The vertical singlet–triplet gap of H₃PS, by partitioning

H₃PS has P–S in that order along the threefold axis z, and one H in the yz plane. It has P–H = 1.43 Å, P–S = 1.95 Å and ∠HPS = 119°. Ĥ is the Coulomb Hamiltonian of 12 electrons (22 more are frozen) in 9 orbitals: 8a₁² 3e⁴ 9a₁² 4e⁴ of Hartree–Fock (RHF) in cc-pVDZ, and the lowest 3 of the 4 virtual combinations closest to the STO-3G space. Its rounded integrals define a finite-basis problem, not the continuum one. Energies are in mEh, with totals counted from E(RHF) = −740.005 Eh. The Fock levels are 8a₁ −820 (41% on S), 3e −587 (52% on H), 9a₁ −496 (61% on S), 4e −345 (90% on S), 10a₁ 306 (42% on S) and 5e 367 (55% on P). Percentages are uncertified weights of orbitals on sets of like atoms and, below, of vectors in excitations i → a of the RHF determinant (only the largest are listed). The active orbitals are then relaxed to minimize the mean energy of the two states below (CASSCF), and keep their names.

Bound G = E(triplet) − E(singlet) between the lowest states of each spin in these orbitals (labels in Cs), from growing sets of perturbatively selected configurations. Bounds are rounded outwards. Widths are taken from the printed bounds; other table entries, intermediate steps and diagnostics use unrounded values.

As an exception, the bounds on G come from the printed bounds on the two energies. The Ritz bound U is rounded up.

Each set starts from the heaviest configuration in its spin's lowest state, as found by an untimed diagonalization. The kept configurations give a Ritz bound U, with residual r. Replacing Ĥ's block among the others by anything smaller gives a lower bound, as a small Schur complement. Two choices are a flat floor q, and a scaled diagonal U + κ(D − U), with D each configuration's mean energy. The best q and κ are found from that whole block, and proved by Cholesky factorizations. For small r, the scaled bound is usually about U − e₂/κ, where e₂ = Σr²/(D − U) is the second-order correction.

The singlet (1292 ¹A′ states) starts from RHF's occupations. Its largest second-order terms are 19.1 (9a₁ 4e → 10a₁ 5e), 17.7 (4e² → 5e²) and 4.81 (9a₁² → 10a₁²). With a residual norm of 234.36 and q = 189, the flat bound is 95.79 − √(93.21² + 234.36²) ≈ −156.5.
kept | ms | U | ‖r‖ | q | flat bound | e₂ | κ | scaled bound | state that limits κ
1 | 700 | 2.6 | 234 | 189 | −156.5 | 58.3 | 0.56 | −86.1 | 45% 4e → 10a₁
7 | 730 | −18.7 | 172 | 190 | −116.2 | 27.2 | 0.59 | −61.9 | 45% 4e → 10a₁
24 | 650 | −37.9 | 96.7 | 192 | −86.9 | 6.68 | 0.64 | −48.9 | 70% 4e → 10a₁
87 | 790 | −43.0 | 45.8 | 457 | −47.7 | 1.20 | 0.72 | −44.8 | 29% 4e² → 10a₁ 5e
242 | 600 | −43.90 | 22.4 | 508 | −44.89 | 0.243 | 0.76 | −44.24 | 20% 3e 9a₁ → 10a₁²
581 | 1400 | −44.115 | 7.22 | 526 | −44.214 | 0.0219 | 0.79 | −44.145 | 21% 3e³ 4e → 10a₁² 5e²
With 242 kept, the scaled bound is 0.10 under the uncertified −44.137, and the flat one 0.75.

The triplet (1692 ³A′ states) starts from 4e → 10a₁. Its largest second-order terms are 8.54 (4e³ → 10a₁ 5e²), 7.10 (4e² → 10a₁ 5e) and 7.08 (9a₁ 4e² → 10a₁² 5e). With a residual norm of 200.30 and q = 258, the flat bound is 227.02 − √(30.98² + 200.30²) ≈ 24.3.
kept | ms | U | ‖r‖ | q | flat bound | e₂ | κ | scaled bound | state that limits κ
1 | 1500 | 196.1 | 200 | 258 | 24.3 | 48.3 | 0.37 | 100.5 | 63% 4e → 5e
6 | 2300 | 188.8 | 184 | 279 | 36.3 | 36.2 | 0.46 | 119.1 | 63% 9a₁ → 10a₁
29 | 2400 | 168.1 | 112 | 280 | 79.8 | 11.2 | 0.51 | 144.9 | 61% 9a₁ → 10a₁
106 | 1600 | 159.7 | 63.0 | 290 | 124.5 | 3.00 | 0.58 | 154.3 | 59% 9a₁ → 10a₁
302 | 1300 | 157.02 | 26.6 | 311 | 149.90 | 0.388 | 0.69 | 156.42 | 84% 4e → 5e
762 | 2800 | 156.674 | 9.02 | 894 | 156.558 | 0.0390 | 0.80 | 156.622 | 15% 3e³ 4e → 10a₁² 5e²
With 302 kept, the scaled bound is 0.21 under the uncertified 156.634, and the flat one 6.7. Plain U − e₂ is no bound: with 29 kept it gives 156.9, above that 156.634. Ignoring the signs outside the kept 302, as Gershgorin's discs do, would cut κ from 0.69 to −0.01.

Factorizations show that no other symmetry of either spin in this space falls below its bound. Row by row, with the better lower bound, G lies in [97.9, 282.2], [137.8, 250.7], [182.8, 217.0], [197.3, 204.5], [200.32, 201.26] and [200.737, 200.819]. The last is [5.4623, 5.4646] eV, with a width of 0.041% of the uncertified |G| = 200.8 mEh. In this space the singlet is lower, as row 1 is the first to show.

Varying P–S, with new orbitals and about 45% kept:
P–S | singlet | energy | triplet | energy | G
1.70 Å | ¹A′, 96% RHF's occupations | [14.681, 14.763] | ³A′, 89% 4e → 5e | [264.21, 264.46] | [249.447, 249.779]
1.95 Å | ¹A′, 96% RHF's occupations | [−44.145, −44.115] | ³A′, 94% 4e → 10a₁ | [156.622, 156.674] | [200.737, 200.819]
2.30 Å | ¹A′, 94% RHF's occupations | [−15.229, −15.204] | ³A′, 97% 4e → 10a₁ | [74.519, 74.549] | [89.723, 89.778]
2.60 Å | ¹A′, 93% RHF's occupations | [23.324, 23.337] | ³A′, 97% 4e → 10a₁ | [44.838, 44.850] | [21.501, 21.526]

So G falls at each step from 1.70 Å to 2.60 Å.